Ground-state bootstrap of a Fermi–Pasta–Ulam–Tsingou chain with fixed ends

On the whole of ℝ³, with ħ = 1, H = 0.5p_x² + 0.125p_y² + 0.5p_z² + V and
  V = −0.5[x² + (y − x)² + (z − y)² + z²] + [x⁴ + (y − x)⁴ + (z − y)⁴ + z⁴].
Bound the ground energy E₀ on both sides.

Bounds, including derived ones, are rounded outwards (lower ones down, upper ones up). Widths, growth factors and percentages come from the printed numbers, and keep two significant digits.

Expanded, V = 2x⁴ − 4x³y + 6x²y² − 4xy³ + 2y⁴ − 4y³z + 6y²z² − 4yz³ + 2z⁴ − x² + xy − y² + yz − z². The ground state is invariant under (x, y, z) → (−x, −y, −z) and (x, z) → (z, x). The partial derivatives of V are
  V_x = 8x³ − 12x²y + 12xy² − 4y³ − 2x + y
  V_y = −4x³ + 12x²y − 12xy² + 8y³ − 12y²z + 12yz² − 4z³ + x − 2y + z
  V_z = −4y³ + 12y²z − 12yz² + 8z³ + y − 2z
Stationarity, ⟨[H, O]⟩ = 0, gives
  O = xp_x: ⟨p_x²⟩ = 8⟨x⁴⟩ − 12⟨x³y⟩ + 12⟨x²y²⟩ − 4⟨xy³⟩ − 2⟨x²⟩ + ⟨xy⟩
  O = yp_y: ⟨p_y²⟩ = −16⟨x³y⟩ + 48⟨x²y²⟩ − 48⟨xy³⟩ + 32⟨y⁴⟩ − 48⟨y³z⟩ + 48⟨y²z²⟩ − 16⟨yz³⟩ + 4⟨xy⟩ − 8⟨y²⟩ + 4⟨yz⟩
  O = 0.25xp_y − yp_x: −⟨x⁴⟩ − 5⟨x³y⟩ + 9⟨x²y²⟩ − 10⟨xy³⟩ − 3⟨xy²z⟩ + 3⟨xyz²⟩ − ⟨xz³⟩ + 4⟨y⁴⟩ + 0.25⟨x²⟩ + 1.5⟨xy⟩ + 0.25⟨xz⟩ − ⟨y²⟩ = 0
  O = 4yp_z − zp_y: 4⟨x³z⟩ − 12⟨x²yz⟩ + 12⟨xy²z⟩ − 16⟨y⁴⟩ + 40⟨y³z⟩ − 36⟨y²z²⟩ + 20⟨yz³⟩ + 4⟨z⁴⟩ − ⟨xz⟩ + 4⟨y²⟩ − 6⟨yz⟩ − ⟨z²⟩ = 0
So E₀ = ⟨ε⟩, with ε = 6x⁴ − 12x³y + 18x²y² − 12xy³ + 6y⁴ − 12y³z + 18y²z² − 12yz³ + 6z⁴ − 2x² + 2xy − 2y² + 2yz − 2z².

Every state has ⟨O†O⟩ ≥ 0, and the ground state also has ⟨O†[H, O]⟩ ≥ 0, as O cannot lower its energy. For O = ∂_x + W, with a polynomial W, these are ⟨P⟩ ≥ 0 and ⟨N⟩ ≥ 0, where
  P = xV_x + W² − W_x, N = ½V_xx − 2WV_x + 0.5W_x² + 0.125W_y² + 0.5W_z², and likewise in the other variables, with their own ⟨p²⟩ from above as the first term of P.

From below:
  O = ∂_x + 1.3x − 0.5y: P₁ = 8x⁴ − 12x³y + 12x²y² − 4xy³ − 0.31x² − 0.3xy + 0.25y² − 1.3
  O = ∂_y − 0.5x + 2.3y − 0.5z: P₂ = −16x³y + 48x²y² − 48xy³ + 32y⁴ − 48y³z + 48y²z² − 16yz³ + 0.25x² + 1.7xy + 0.5xz − 2.71y² + 1.7yz + 0.25z² − 2.3
  O = ∂_z − 0.5y + 1.3z: P₃ = −4y³z + 12y²z² − 12yz³ + 8z⁴ + 0.25y² − 0.3yz − 0.31z² − 1.3
  ε − 0.5P₁ − 0.125P₂ − 0.5P₃ = 2x⁴ − 4x³y + 6x²y² − 4xy³ + 2y⁴ − 4y³z + 6y²z² − 4yz³ + 2z⁴ − 1.87625x² + 1.9375xy − 0.0625xz − 1.91125y² + 1.9375yz − 1.87625z² + 1.5875
This equals 0.65 + vᵀGv, where the positive pivots of G's Gaussian elimination show that it is a sum of squares:
  v = (z², yz, y², xz, xy, x², 1), G = [2, −2, 0.97, 0, 0.02, −0.04, −0.938125; −2, 4.06, −2, −0.02, 0, 0.02, 0.96875; 0.97, −2, 2, 0, −2, 0.97, −0.955625; 0, −0.02, 0, 0.08, −0.02, 0, −0.03125; 0.02, 0, −2, −0.02, 4.06, −2, 0.96875; −0.04, 0.02, 0.97, 0, −2, 2, −0.938125; −0.938125, 0.96875, −0.955625, −0.03125, 0.96875, −0.938125, 0.9375], pivots ≈ 2.0, 2.1, 1.0, 0.080, 0.099, 1.0, 0.019
Hence E₀ ≥ 0.65.

From above:
  O = ∂_x + 3.75x − 0.409y − 0.181z: N₄ = −60x⁴ + 96.544x³y + 2.896x³z − 99.816x²y² − 4.344x²yz + 39.816xy³ + 4.344xy²z − 3.272y⁴ − 1.448y³z + 27x² − 21.136xy − 0.724xz + 6.818y² + 0.362yz + 6.068540625
  O = ∂_y − 0.409x + 7.28y − 0.409z: N₅ = −3.272x⁴ + 68.056x³y − 3.272x³z − 184.536x²y² + 9.816x²yz + 181.264xy³ − 19.632xy²z + 9.816xyz² − 3.272xz³ − 116.48y⁴ + 181.264y³z − 184.536y²z² + 68.056yz³ − 3.272z⁴ + 6.818x² − 28.196xy + 1.636xz + 41.12y² − 28.196yz + 6.818z² + 5.792081
  O = ∂_z − 0.181x − 0.409y + 3.75z: N₆ = −1.448xy³ + 4.344xy²z − 4.344xyz² + 2.896xz³ − 3.272y⁴ + 39.816y³z − 99.816y²z² + 96.544yz³ − 60z⁴ + 0.362xy − 0.724xz + 6.818y² − 21.136yz + 27z² + 6.068540625
  −ε − 0.14N₄ − 0.08N₅ − 0.14N₆ = 2.66176x⁴ − 6.96064x³y − 0.14368x³z + 10.73712x²y² − 0.17712x²yz − 7.87264xy³ + 0.35424xy²z − 0.17712xyz² − 0.14368xz³ + 4.23456y⁴ − 7.87264y³z + 10.73712y²z² − 6.96064yz³ + 2.66176z⁴ − 2.32544x² + 3.16404xy + 0.07184xz − 3.19864y² + 3.16404yz − 2.32544z² − 2.162557855
This equals −3.5 + vᵀGv:
  v = (z², yz, y², xz, xy, x², 1), G = [2.66176, −3.48032, 1.56, −0.07184, 0.29, −0.315, −1.16272; −3.48032, 7.61712, −3.93632, −0.37856, −0.1, 0.29, 1.58202; 1.56, −3.93632, 4.23456, 0.27712, −3.93632, 1.56, −1.59932; −0.07184, −0.37856, 0.27712, 0.63, −0.37856, −0.07184, 0.03592; 0.29, −0.1, −3.93632, −0.37856, 7.61712, −3.48032, 1.58202; −0.315, 0.29, 1.56, −0.07184, −3.48032, 2.66176, −1.16272; −1.16272, 1.58202, −1.59932, 0.03592, 1.58202, −1.16272, 1.337442145], pivots ≈ 2.7, 3.1, 2.1, 0.55, 0.21, 0.40, 0.028
Hence E₀ ≤ 3.5.

Give weight 1 to x, y and z and weight 2 to each momentum. Both conditions, for all O up to a total weight, and stationarity, for products of two such O, form a semidefinite program in the moments. Its least and greatest ⟨H⟩ bound E₀, and its duals are checked exactly. The width between the bounds is relative to the zero-point energy, E₀ − min V ≈ 1.86.

constraints | free moments | lower | upper | width | seconds
⟨V⟩ with position moments only | 13 | −0.2501 | none | — | 0.04
weight 2, without ⟨O†[H, O]⟩ ≥ 0 | 12 | 0.71 | none | — | 0.04
weight 2 (13 operators) | 12 | 0.71 | 2.71 | 1.1 | 0.07
weight 3 (32 operators) | 32 | 1.598 | 1.74 | 0.076 | 0.2
weight 4 (71 operators) | 65 | 1.608815 | 1.6115 | 0.0014 | 1
weight 5 (140 operators) | 129 | 1.60889483 | 1.6089034 | 4.6×10⁻⁶ | 8
weight 6 (259 operators) | 225 | 1.60889540 | 1.60889547 | 3.8×10⁻⁸ | 97

Trial states give E₀ ≤ 1.77 (Hartree product) and E₀ ≤ 1.60889541 (24 oscillator states a variable). The bootstrap's upper bound passes the first at weight 3.

With constraints left out at weight 4, each bound's distance from the opposite end of the best interval, [1.60889540, 1.60889541], grows by the factor in brackets:

restriction | lower | upper
no O above weight 2 mixes three variables | 1.608803 (×1.1) | 1.6117 (×1.1)
⟨O†[H, O]⟩ ≥ 0 only to weight 3, stationarity kept | 1.598 (×140) | 1.74 (×50)
⟨O†O⟩ only to weight 3 | 1.5996 (×120) | 1.662 (×20)
no O of weight 4 acts on x or z | 1.5994 (×120) | 1.73 (×46)
no O of weight 4 acts on y | 1.6069 (×25) | 1.651 (×16)

The same constraints bound other means. The further columns are uncertified.

mean of | certified at weight 4 | a loose optimum at weight 2, without ⟨O†[H, O]⟩ ≥ 0 | Hartree product state
x² | [0.2762, 0.2776] | 0.44 | 0.24
y² | [0.1623, 0.1637] | 0.26 | 0.10
xy | [0.06422, 0.06512] | 0.11 | 0 within 10⁻⁴
xz | [0.0298, 0.0310] | 0.058 | 0 within 10⁻⁴
x⁴ | [0.20577, 0.20628] | 0.20 | 0.16
p_x² | [1.0333, 1.0351] | 0.64 | 1.06

O = 0.16x + y + 0.16z − 0.01x³ − 0.03x²y − 0.03yz² − 0.01z³ has zero mean, ⟨O[H, O]⟩ ≤ 0.1432 and ⟨O²⟩ ≥ 0.2087, so E₁ − E₀ ≤ 0.687 (diagonalization gives 0.683). The variance of y is at least 0.162, so the dipole sum rule makes its polarizability at least 16 × 0.162² ≥ 0.419. A Gaussian with variances 0.23, 0.1 and 0.23 gives E₀ ≤ 1.811, above the best upper bound by 11% of the zero-point energy.